Cutting a 12-site piece of the triangular lattice into fragments: lower bounds in the Hubbard model

The sites, with one orbital each, lie on a triangular grid:

 1   2   3       4   5
   6   7   8   9  10
    11      12

The 19 nearest-neighbour bonds are 1–2–3, 4–5, 6–7–8–9–10, 1–6, 2–6, 2–7, 3–7, 3–8, 4–9, 4–10, 5–10, 6–11, 7–11, 8–12 and 9–12. The Hamiltonian is H = −Σ tᵢⱼhᵢⱼ + U Σ nᵢ↑nᵢ↓, where hᵢⱼ = Σσ (c†ᵢσ cⱼσ + h.c.) hops along a bond. The hopping tᵢⱼ is −0.3 on 4–9 and 9–10, and −1 on the other bonds, with U = 12.

We bound E₀, the lowest energy of this finite lattice model with 13 electrons, using interacting pieces of at most six sites.

Bounds are rounded outwards (lower ones down, upper ones up, after a tiny safety margin that can shift even round values). Gaps and percentages come from the printed numbers.

From above, the best determinant found, with Sᶻ = 3/2, gives 7.930 and a Lanczos vector of spin 1/2 over 731,808 determinants gives E₀ ≤ 6.156, with a hopping energy of −8.42. For a lower bound, put xᵢ = nᵢ − 1 and qᵢ = xᵢ²/2. Since Σxᵢ = 1, the on-site terms equal 12Σqᵢ + 6, and any multiple μ(Σxᵢ − 1) can be subtracted. If H is cut into pieces, E₀ is at least the sum of their lowest eigenvalues, each taken over all electron numbers N and spins S (Anderson's bound).

Start with the bonds. Each term is shared equally among those of the 19 pieces that contain it. Here μ = 5.4, which leaves a constant of 11.4. Like pieces share a row.

piece | how many | N, S | energy ≥
h₁₂ + 6q₁ + 3q₂ − 2.7x₁ − 1.35x₂ | 5 | 2, 0 | −0.807
h₂₃ + 3q₂ + 4q₃ − 1.35x₂ − 1.8x₃ | 2 | 2, 0 | −0.916
h₂₆ + 3(q₂ + q₆) − 1.35(x₂ + x₆) | 2 | 2, 0 | −1.001
h₂₇ + 3q₂ + 2.4q₇ − 1.35x₂ − 1.08x₇ | 3 | 2, 0 | −1.068
h₃₇ + 4q₃ + 2.4q₇ − 1.8x₃ − 1.08x₇ | 1 | 2, 0 | −0.985
h₄₅ + 4q₄ + 6q₅ − 1.8x₄ − 2.7x₅ | 2 | 3, 1/2 | −0.752
0.3h₄₉ + 4q₄ + 3q₉ − 1.8x₄ − 1.35x₉ | 2 | 3, 1/2 | −0.127
h₄,₁₀ + 4(q₄ + q₁₀) − 1.8(x₄ + x₁₀) | 1 | 2, 0 | −0.829
h₇,₁₁ + 2.4q₇ + 6q₁₁ − 1.08x₇ − 2.7x₁₁ | 1 | 2, 0 | −0.878

So E₀ ≥ 11.4 − 5×0.807 − 2×0.916 − 2×1.001 − 3×1.068 − 0.985 − 2×0.752 − 2×0.127 − 0.829 − 0.878 = −4.123. The pieces' ground states disagree: ⟨q₉⟩ is 0.074 in {9, 12} but 0.271 in {9, 10} (the symmetry-averaged trial state has 0.045). Moving a little of a term to the piece where it contributes the higher energy raises the sum.

The next table tunes the shares, then adds a free-electron piece that spans the whole graph (its minimum is −Σ|one-electron levels|), and then lets overlapping pieces trade terms Sᵢ·Sⱼ, xᵢxⱼ and longer hops that cancel in the sum. Each entry has its own tuned μ. A piece that lies inside a larger one is dropped.

pieces | how many | sites in each | equal | tuned | free piece | trades | gap/hopping energy | seconds
bonds | 19 | 2 | −4.064 | −3.673 | −0.647 | −0.647 | 81% | 1.9
stars (a site and its neighbours) | 6 | 4–6 | 4.743 | 5.730 | 5.730 | 5.822 | 4.0% | 7.5
connected triples | 31 | 3 | −0.304 | 3.913 | 3.913 | 4.020 | 25% | 8.1
triangles | 8 | 3 | 3.122 | 3.862 | 3.862 | 3.879 | 27% | 1.4
connected sets of four | 47 | 4 | 0.811 | 5.207 | 5.207 | 5.304 | 10% | 62
fused triangles (joined in pairs where they share a bond) | 6 | 3–4 | 3.930 | 5.093 | 5.093 | 5.174 | 12% | 1.4

For the stars, the three steps remove 70%, 0% and 7% of the equal shares' gap.

Here is a whole certificate on the stars, with the shares from the column “tuned” rounded. Here μ = 3.19, which leaves a constant of 9.19. A piece's slack is its mean in the trial state less its bound.

piece | copies | N, S | energy ≥ | slack
0.37h₁₂ + 0.22h₁₆ + 0.21h₂₃ + 0.18h₂₆ + 0.12h₂₇ + 0.1h₃₇ + 0.13h₆₇ + 3.66q₁ + 3.28q₂ + q₃ + 1.35q₆ + 0.66q₇ − 0.99x₁ − 0.86x₂ − 0.31x₃ − 0.41x₆ − 0.22x₇ | 1 | 6, 1 | −0.304 | 0.051
0.63h₁₂ + 0.78h₁₆ + 0.41h₂₆ + 0.36h₂₇ + 0.25h₆₇ + 0.65h₆,₁₁ + 0.39h₇,₁₁ + 8.34q₁ + 4.18q₂ + 6.8q₆ + 1.76q₇ + 6.74q₁₁ − 2.2x₁ − 1.28x₂ − 1.92x₆ − 0.55x₇ − 2.04x₁₁ | 1 | 5, 1/2 | −0.747 | 0.087
0.79h₂₃ + 0.41h₂₆ + 0.52h₂₇ + 0.9h₃₇ + 0.75h₃₈ + 0.62h₆₇ + 0.35h₆,₁₁ + 0.8h₇₈ + 0.61h₇,₁₁ + 4.54q₂ + 9.88q₃ + 3.85q₆ + 8.98q₇ + 5.19q₈ + 5.26q₁₁ − 1.05x₂ − 2.53x₃ − 0.86x₆ − 2.24x₇ − 1.27x₈ − 1.15x₁₁ | 1 | 6, 0 | −1.146 | 0.166
0.25h₃₈ + 0.2h₇₈ + 0.74h₈₉ + 0.78h₈,₁₂ + 0.68h₉,₁₂ + 1.12q₃ + 0.6q₇ + 5.65q₈ + 7.77q₉ + 8.54q₁₂ − 0.35x₃ − 0.18x₇ − 1.57x₈ − 2x₉ − 2.2x₁₂ | 1 | 6, 0 | −0.544 | 0.062
h₄₅ + h₅,₁₀ + 0.23(h₄₉ + h₉,₁₀) + 0.99h₄,₁₀ + 11.65(q₄ + q₁₀) + 12q₅ + 0.24q₉ − 3.16(x₄ + x₁₀) − 3.19x₅ − 0.09x₉ | 1 | 4, 0 | −0.553 | 0.041
0.07(h₄₉ + h₉,₁₀) + 0.01h₄,₁₀ + 0.26h₈₉ + 0.22h₈,₁₂ + 0.32h₉,₁₂ + 0.35(q₄ + q₁₀) + 1.16q₈ + 3.99q₉ + 3.46q₁₂ − 0.03(x₄ + x₁₀) − 0.35x₈ − 1.1x₉ − 0.99x₁₂ | 1 | 5, 3/2 | −0.179 | 0.032

So E₀ ≥ 9.19 − 0.304 − 0.747 − 1.146 − 0.544 − 0.553 − 0.179 = 5.717. The slacks add up to 0.439, which is this certificate's gap, and 38% of that lies in the piece on {2, 3, 6, 7, 8, 11}. The best entry in the table of all the cuts gives 5.822 ≤ E₀ ≤ 6.156.